Binary alloy on the triangular lattice, with V₁ and V₃

The infinite triangular lattice consists of the integer points (x, y), with metric R² = x² + xy + y². Each site has an occupation n = 0 or 1, and H = Σ V nᵢnⱼ, counting each pair once, with couplings labelled by symmetry class. A solute atom has n = 1, and a host atom n = 0.

class | R² | example | pairs per site
1 | 1 | (0,0) to (1,0) | 3
3 | 4 | (0,0) to (2,0) | 3

Bound the least energy per site E₀ at each concentration θ from 0 to 1/2, for (V₁, V₃) = (12, −1) and (−3, 2).

With spatial averages θ = ⟨n⟩ and P = ⟨nᵢnⱼ⟩, the energy per site is E = 3V₁P₁ + 3V₃P₃. An inequality that holds in every state of a small cluster can be averaged over all the cluster's symmetry images. That makes it a linear constraint on these moments in any configuration, periodic or not. Below, a, b, c, … are the values on a cluster's sites, in order, and brackets give the classes of their pairs. Coexisting domains of two structures attain the chord between their points (θ, E). Kanamori's method proves a chord to be E₀ by writing E minus the chord as a sum of nonnegative terms.

For (12, −1), E = 36P₁ − 3P₃. A search of periodic cells suggests these structures, with moments (θ, P₁, P₃):
I: the pure host; (0, 0, 0); E = 0
II: solute atoms only at (0,0), with periods (2,0), (0,2) (4-site 2×2 cell); (1/4, 0, 1/4); E = −3/4
III: solute atoms only where x − y ≡ 0 mod 3 (3-site √3×√3 cell); (1/3, 0, 0); E = 0
IV: solute atoms only where y ≡ 0 mod 2 (2-site cell); (1/2, 1/6, 1/2); E = 9/2

On the pair a (0,0), b (2,0) [in class 3], L₁ = ⟨b(1−a)⟩ = θ − P₃ ≥ 0.
Chord I–II is exact, as E + 3θ = 3L₁ + 36P₁ ≥ 0.
On the 5-site cluster a (0,0), b (1,0), c (2,0), d (0,1), e (1,1), add these lines, whose means follow the arrows:
  −2(b + d + e) → −6θ
  2(ad + bd + be + ce + de) + ab + bc → 12P₁
  −2ac → −2P₃
Over 2⁵ states the least sum is −2, so L₂ = 1 − 3θ + 6P₁ − P₃ ≥ 0.
Chord II–III is exact, as E − (9θ − 3) = 3L₂ + 18P₁ ≥ 0.
On (0,0), (1,0), (0,1) [all pairs in class 1], the integer N = a+b+c has ⟨N⟩ = 3θ and ⟨N²⟩ = 3θ + 6P₁, so (N−1)(N−2) ≥ 0 gives L₃ = 1 − 3θ + 3P₁ ≥ 0.
Chord III–IV is exact, as E − (27θ − 9) = 3L₂ + 6L₃ ≥ 0.

The formation energies E − 33θ are −9 (II), −11 (III) and −12 (IV). A linear program at fixed θ also bounds E₀, starting from the range that the one-site moment leaves each term alone (Fréchet's inequalities). The table gives its bound at the θ of II, III and IV as larger clusters are admitted, and the worst gap there, relative to the 15/4 by which IV beats a random arrangement with the same θ, which has E = 33/4.

θ | 1/4 | 1/3 | 1/2 | gap
each term alone (Fréchet) | −3/4 | −1 | −3/2 | 160%
plus L on ≤ 3 sites | −3/4 | −1 | 9/2 | 27%
plus L on ≤ 5 sites | −3/4 | 0 | 9/2 | 0

For (−3, 2), E = −9P₁ + 6P₃. The candidates are:
I: θ = 0, E = 0
V: solute atoms only where 2x − 3y ≡ 0, 1, 3, 5, 6, 8, 17 mod 19 (19-site √19×√19 cell); (7/19, 4/19, 1/19); E = −30/19
VI: solute atoms only where y ≡ 0, 1 mod 4 (4-site cell); (1/2, 1/3, 1/6); E = −2

On (0,0), (1,0), (2,0) [ab, bc in class 1; ac in 3], (a−b+c)(a−b+c−1) ≥ 0 gives L₄ = θ − 2P₁ + P₃ ≥ 0.
On a (1,−1), b (0,0), c (1,0), d (2,0), e (−1,1), f (0,1), g (1,1), k (0,2), add:
  4(c + f) + b + g → 10θ
  −(ab + be + dg + gk) − 2(ac + bc + bf + cd + cf + cg + ef + fg + fk) → −22P₁
  3(ae + ag + bd + bk + dk + eg) → 18P₃
Over 2⁸ states the least sum is 0, so L₅ = 5θ − 11P₁ + 9P₃ ≥ 0.
Chord I–V is exact, as E + (30/7)θ = (15/7)L₄ + (3/7)L₅ ≥ 0.
On (0,0), (2,0), (0,2) [all pairs in class 3], (a+b+c−1)(a+b+c−2) ≥ 0 gives L₆ = 1 − 3θ + 3P₃ ≥ 0.
On a (1,−1), b (2,−1), c (3,−1), d (0,0), e (1,0), f (2,0), g (3,0), k (−1,1), l (0,1), m (1,1), o (2,1), p (3,1), r (−1,2), s (0,2), t (1,2), u (2,2), v (−1,3), w (0,3), β (1,3), add:
  2(e + f + l + m + o + s + t) − 2(a + c + k + p + v + β) → 2θ
  −2(ae + be + bf + cf + de + dl + ef + el + fg + fo + go + kl + lr + ls + op + ot + ou + rs + st + sv + sw + tu + tw + tβ) − 4(em + fm + lm + mo + ms + mt) → −72P₁
  4(am + cm + et + fs + km + lo + mp + mv + mβ) + 3(bl + bo + df + ds + eg + er + fu + gt + lw + ow + rt + su) + 2(ac + ak + cp + kv + pβ + vβ) → 84P₃
Over 2¹⁹ states the least sum is −10, so L₇ = 5 + θ − 36P₁ + 42P₃ ≥ 0.
Chord V–VI is not proved: E − (−(16/5)θ − 29/70) = (279/70)L₄ + (19/70)L₆ + (1/35)L₇ ≥ 0 falls 1/70 short, at moments (3/7, 11/42, 2/21) for which no structure was found.
The formation energies E + 3θ are −9/19 (V) and −1/2 (VI). At θ = 1/2 the linear program's bound, with Fréchet's inequalities always kept, drops from −2 to −5/2 without L₄ and −65/32 without L₆. No other single L matters there.

The searches whose results were kept took 2 s.